A sum of squares for an interacting p-wave superconductor on a star with five arms

The c are fermion operators, and n = c†c. The number of particles is free. Enclose the lowest eigenvalue E₀ of
  (a) H = −2n₁ − 2n₂ − 2n₃ − 2n₄ − 2n₅ − 2n₆ + 2n₁n₂ + 2n₁n₃ + 2n₁n₄ + 2n₁n₅ + 2n₁n₆ + (c₂c₁ + c₃c₁ + c₄c₁ + c₅c₁ + c₆c₁ − c†₁c₂ − c†₁c₃ − c†₁c₄ − c†₁c₅ − c†₁c₆ + h.c.)
  (b) H = −6n₁ − 6n₂ − 6n₃ − 6n₄ − 6n₅ − 6n₆ + 4n₁n₂ + 4n₁n₃ + 4n₁n₄ + 4n₁n₅ + 4n₁n₆ + (c₂c₁ + c₃c₁ + c₄c₁ + c₅c₁ + c₆c₁ − 3c†₁c₂ − 3c†₁c₃ − 3c†₁c₄ − 3c†₁c₅ − 3c†₁c₆ + h.c.)

Bounds are rounded outwards (lower ones down, upper ones up). Unless stated otherwise, percentages come from the rounded numbers as printed.

(a) The aim is to write the energy as a constant plus squares A†A, whose means cannot be negative. H is unchanged by complex conjugation and the site permutations (2 3 4 5 6) and (2 3). Average the ground state over the group that these generate, and write ≃ between operators that then have equal means. Then H ≃ −2n₁ − 10n₂ + 10c₂c₁ − 10c†₁c₂ + 10n₁n₂. Take
  A₁ = c†₁ − n₆c†₁
    A₁†A₁ = 1 − n₁ − n₆ + n₁n₆ ≃ 1 − n₁ − n₂ + n₁n₂
  A₂ = 8c₁ − c₂ − c₃ − c₄ − c₅ − c₆ + c†₂ + c†₃ + c†₄ + c†₅ + c†₆ + n₁c₂ + n₁c₃ + n₁c₄ + n₁c₅ + n₁c₆ − n₁c†₂ − n₁c†₃ − n₁c†₄ − n₁c†₅ − n₁c†₆
    A₂†A₂ = 5 + 59n₁ + (8c₂c₁ + 8c₃c₁ + 8c₄c₁ + 8c₅c₁ + 8c₆c₁ − 8c†₁c₂ − 8c†₁c₃ − 8c†₁c₄ − 8c†₁c₅ − 8c†₁c₆ + h.c.) ≃ 5 + 59n₁ + 80c₂c₁ − 80c†₁c₂
Let W = 80A₁†A₁ + A₂†A₂, and compare it with the energy term by term:
operator | coefficient in W | in 8H
c†₁c₂ | −80 | −80
c₂c₁ | 80 | 80
n₁n₂ | 80 | 80
n₁ | 80·(−1) + 59 = −21 | −16
n₂ | 80·(−1) = −80 | −80
1 | 80 + 5 = 85 | 0
So 8H ≃ W − 85 + 5n₁. As ⟨W⟩ ≥ 0 and products of n's have means in [0, 1] and the other terms in [−½, ½], E₀ ≥ −85/8 = −10.625.

For an upper bound, take the state (unnormalized; a ket lists its sites' occupations, and its own creation operators stand in the order of those sites):
  |111110⟩ − |111101⟩ + |111011⟩ − |110111⟩ + |101111⟩ + 7|011111⟩ on sites 1, 2, 3, 4, 5 and 6, with ⟨c†₁c₂⟩ = ⟨c†₁c₃⟩ = ⟨c†₁c₄⟩ = ⟨c†₁c₅⟩ = ⟨c†₁c₆⟩ = 7/54, ⟨c₂c₁⟩ = ⟨c₃c₁⟩ = ⟨c₄c₁⟩ = ⟨c₅c₁⟩ = ⟨c₆c₁⟩ = 0, ⟨n₁n₂⟩ = ⟨n₁n₃⟩ = ⟨n₁n₄⟩ = ⟨n₁n₅⟩ = ⟨n₁n₆⟩ = 2/27, ⟨n₁⟩ = 5/54, ⟨n₂⟩ = ⟨n₃⟩ = ⟨n₄⟩ = ⟨n₅⟩ = ⟨n₆⟩ = 53/54
This gives −10·(7/54) = −35/27 from the hopping, 0 from the pairing, 10·(2/27) = 20/27 from the interaction and −2·(5/54) − 10·(53/54) = −10 from the site terms. So ⟨H⟩ = −95/9 ≤ −10.5555.

Hence −10.625 ≤ E₀ ≤ −10.5555, a gap of 5.4% of the energy that the trial state gains by hopping and pairing (1.296). Numerically (uncertified) E₀ ≈ −10.5826, so the lower bound has 61% of the slack. Of the unrounded lower bound's slack in the ground state, in shares rounded to add up, the squares in turn hold 0%, 6%, and the leftover terms 94%.

(b) Average as before. Then H ≃ −6n₁ − 30n₂ + 10c₂c₁ − 30c†₁c₂ + 20n₁n₂. Take
  A₁ = 10c₁ − 2c₂ − 2c₃ − 2c₄ − c₅ − 2c₆ + 4c†₂ − 4n₁c†₂
    A₁†A₁ = 16 + 84n₁ − 12n₂ + 4n₃ + 4n₄ + n₅ + 4n₆ + 16n₁n₂ + (40c₂c₁ + 8c₃c₂ + 8c₄c₂ + 4c₅c₂ + 8c₆c₂ − 20c†₁c₂ − 20c†₁c₃ − 20c†₁c₄ − 10c†₁c₅ − 20c†₁c₆ + 4c†₂c₃ + 4c†₂c₄ + 2c†₂c₅ + 4c†₂c₆ + 4c†₃c₄ + 2c†₃c₅ + 4c†₃c₆ + 2c†₄c₅ + 4c†₄c₆ + 2c†₅c₆ − 8n₁c₃c₂ − 8n₁c₄c₂ − 4n₁c₅c₂ − 8n₁c₆c₂ + h.c.) ≃ 16 + 84n₁ + n₂ + 80c₂c₁ − 180c†₁c₂ + 64c†₂c₃ + 16n₁n₂
  A₂ = 2c†₁ + 3c†₂ + 12c†₃ − c†₅ − 5n₁c†₃ + n₁c†₅
    A₂†A₂ = 158 − 100n₁ − 9n₂ − 144n₃ − n₅ + 95n₁n₃ + n₁n₅ − (6c†₁c₂ + 14c†₁c₃ + 36c†₂c₃ − 3c†₂c₅ − 12c†₃c₅ − 15n₁c†₂c₃ + 3n₁c†₂c₅ + 12n₁c†₃c₅ + h.c.) ≃ 158 − 100n₁ − 154n₂ − 40c†₁c₂ − 42c†₂c₃ + 96n₁n₂
Let W = 2A₁†A₁ + 3A₂†A₂:
operator | in W | in 16H
c†₁c₂ | 2·(−180) + 3·(−40) = −480 | −480
c₂c₁ | 2·80 = 160 | 160
n₁n₂ | 2·16 + 3·96 = 320 | 320
n₁ | 2·84 + 3·(−100) = −132 | −96
n₂ | 2 + 3·(−154) = −460 | −480
c†₂c₃ | 2·64 + 3·(−42) = 2 | 0
1 | 2·16 + 3·158 = 506 | 0
So 16H ≃ W − 506 + 36n₁ − 20n₂ − 2c†₂c₃. Thus E₀ ≥ (−506 − 20 − 1)/16 = −527/16 = −32.9375.

For an upper bound, take the state:
  |111110⟩ − |111101⟩ + |111011⟩ − |110111⟩ + |101111⟩ + 6|011111⟩ on sites 1, 2, 3, 4, 5 and 6, with ⟨c†₁c₂⟩ = ⟨c†₁c₃⟩ = ⟨c†₁c₄⟩ = ⟨c†₁c₅⟩ = ⟨c†₁c₆⟩ = 6/41, ⟨c₂c₁⟩ = ⟨c₃c₁⟩ = ⟨c₄c₁⟩ = ⟨c₅c₁⟩ = ⟨c₆c₁⟩ = 0, ⟨n₁n₂⟩ = ⟨n₁n₃⟩ = ⟨n₁n₄⟩ = ⟨n₁n₅⟩ = ⟨n₁n₆⟩ = 4/41, ⟨n₁⟩ = 5/41, ⟨n₂⟩ = ⟨n₃⟩ = ⟨n₄⟩ = ⟨n₅⟩ = ⟨n₆⟩ = 40/41
This gives −30·(6/41) = −180/41 from the hopping, 0 from the pairing, 20·(4/41) = 80/41 from the interaction and −6·(5/41) − 30·(40/41) = −30 from the site terms. So ⟨H⟩ = −1330/41 ≤ −32.4390.

Hence −32.9375 ≤ E₀ ≤ −32.4390, a gap of 11% of the energy that the trial state gains by hopping and pairing (4.390). Numerically E₀ ≈ −32.4403, so the lower bound has over 99% of the slack. The squares hold 23%, 5%, and the leftover terms 72%.